Slicing a valley into transverse oscillators

A particle in two dimensions has H = −∇² + V with V = 2x² + 64(y − x²)² (ħ²/2m = 1). E₀ is its lowest energy. Bound E₀ from below by solving for y at fixed x, and from above by a trial state.

Bounds are rounded outwards (lower ones down, upper ones up). Gaps and percentages come from the rounded numbers as printed.

At fixed x the y oscillator has energy at least 8. So E₀ is at least the lowest level of a particle on the line, for which now V = 2x² + 8. Its ground state is even, so work on x > 0. For real W(x), integrating ‖ψ′ + Wψ‖² by parts gives H = A†A + U, with A = d/dx + W and U = V + W′ − W² (W(0) = 0 leaves no boundary term). As A†A ≥ 0, E₀ ≥ inf U, and a number lies under U if the difference can be written with no negative term.

With W = ax, U = (2 − a²)x² + a + 8, and inf U is largest near a = 1.41. For W = 4x/3,
  W′ = 4/3 and W² = 16x²/9
  U = 2x²/9 + 28/3
  U − 28/3 = 2x²/9 ≥ 0
so E₀ ≥ 28/3 > 9.33.

Upper bound, in the plane. Under ψ², let x and y − κx² be independent Gaussians with variances α and β, and means 0. The Gaussian has ⟨H⟩ = 1/(4α) + 1/(4β) + ακ²/β + 2α + 64β + 192α²(1 − κ)², and α = 1/8, β = 1/15 and κ = 2/3 give E₀ ≤ 2 + 15/4 + 5/6 + 1/4 + 64/15 + 1/3 = 343/30 < 11.44.

So 9.33 ≤ E₀ ≤ 11.44, a gap of 19% of the zero-point energy. Numerically (uncertified) E₀ ≈ 11.161. On the same scale the lower bound misses it by 16%, and the upper by 2.5%. The problem on the line has its level near 9.414, so slicing causes 95% of the best lower bound's miss.